A one-dimensional cluster A₅B with contact forces

The real line holds five bosons A of mass 1 and a fixed centre B. H = Σpᵢ²/2mᵢ + Σgᵢⱼδ(xᵢ − xⱼ) over 15 pairs (ħ = 1), where g(AA) = −1 and g(AB) = −3. Is A₅B stable, and where is the bottom E of its spectrum?

Decimal bounds, including those on the margin of stability, are rounded outwards (lower ones down, upper ones up). Percentages come from the printed bounds.

A pair of reduced mass μ has the cusp exp(−κ|x|), with κ = −μg: κ(AA) = 1 × 1/2 = 1/2 and κ(AB) = 3 × 1 = 3. So A₂ is bound at −½ × 1/2 × 1 = −1/4 and AB is bound at −½ × 3 × 3 = −9/2.

Share each particle's kinetic energy equally among its attractive pairs (five for A), which then have reduced masses μ(AA) = 5/2 and μ(AB) = 5. That gives E ≥ −Σμg²/2 = −125.

Barta: E is at least the least Hψ/ψ of any positive ψ. The product ψ of the 15 cusps cancels every δ, and decays in each gap at the rate a = Σκ of the pairs spanning it. With vᵢ = −∂ᵢ ln ψ/mᵢ, the three orderings up to reflection have
ordering | a | v | Hψ/ψ = −Σ½mv² | probability
AAAAAB | 5, 9, 12, 14, 15 | −5, −4, −3, −2, −1, 0 | −25/2 − 8 − 9/2 − 2 − 1/2 = −55/2 | 3/26
AAAABA | 5, 9, 12, 14, 5 | −5, −4, −3, −2, 0, 5 | −25/2 − 8 − 9/2 − 2 − 25/2 = −79/2 | 9/26
AAABAA | 5, 9, 12, 9, 5 | −5, −4, −3, 0, 4, 5 | −25/2 − 8 − 9/2 − 8 − 25/2 = −91/2 | 7/13
The least value, in AAABAA, proves E ≥ −91/2 = −45.5000. The probabilities go as 1/Πa, and averaging gives E ≤ −1075/26 ≤ −41.3461.

The v need not be a gradient. Squaring ∂ᵢ + mᵢvᵢ proves E ≥ −max Σ½mv² whenever the separation speeds of two neighbours, before and after their exchange, add up to at least −2g: 2 for AA and 6 for AB. The centre B keeps v = 0. The optimum rounds to this, with v reversed and negated in mirror images.
ordering | v | Σ½mv²
AAAAAB | −5.84, −4.84, −3.84, −2.84, −1.84, 0 | 41.864
AAAABA | −5.42, −4.42, −3.42, −2.42, 0, 4.16 | 41.8856
AAABAA | −5, −4, −3, 0, 3.58, 4.58 | 41.8964
In AAABAA, for instance, AA has 2 × 1 = 2, AB has 3 + 3 = 6 with AABAAA and BA has 3.58 + 2.42 = 6 with AAAABA. Hence E ≥ −41.8964.

For an upper bound, let the rate in a gap depend freely on the two groups that it separates: a = 4.8 for A–A₄B, 16.5 for B–A₅, 8.8 for A₂–A₃B, 14.6 for AB–A₄ and 12.1 for A₃–A₂B.
ordering | probability | v | Σ½mv² | contacts Σga
AAAAAB | 0.0986 | −4.8, −4, −3.3, −2.5, −1.9, 0 | 29.90 | −4.8 − 8.8 − 12.1 − 14.6 − 49.5 = −89.8
AAAABA | 0.3390 | −4.8, −4, −3.3, −2.5, 0, 4.8 | 39.61 | −4.8 − 8.8 − 12.1 − 43.8 − 14.4 = −83.9
AAABAA | 0.5624 | −4.8, −4, −3.3, 0, 4, 4.8 | 44.49 | −4.8 − 8.8 − 36.3 − 26.4 − 4.8 = −81.1
The unrounded entries give E ≤ −41.5133, and sums of 3, 8 and 24 such functions, which lack in–out correlation between identical particles, give −41.5287, −41.5472 and −41.5538 (0.68 s).

Against E ≤ −41.5538, relative gaps are 201% for shared kinetic energy, 9.5% for Barta and 0.81% for the unrounded v, whose bound is −41.8908 (10 ms). Uncertified, the optimum's multipliers (and the trial state) give probability 0.612 (0.566) to AAABAA, 0.319 (0.338) to AAAABA and 0.069 (0.096) to AAAAAB, while ⟨δ⟩ is 2.38 (2.32) for AA and 4.00 (3.99) for AB.

The same bound on the fragments gives thresholds of at least −29.1318 for A + A₄B, at least −19.0647 for A₂ + A₃B, at least −11.6879 for A₃ + A₂B, −7 for AB + A₄ and −5 for B + A₅. So A₅B is stable, by at least 12.4220, or about 30% of |E|.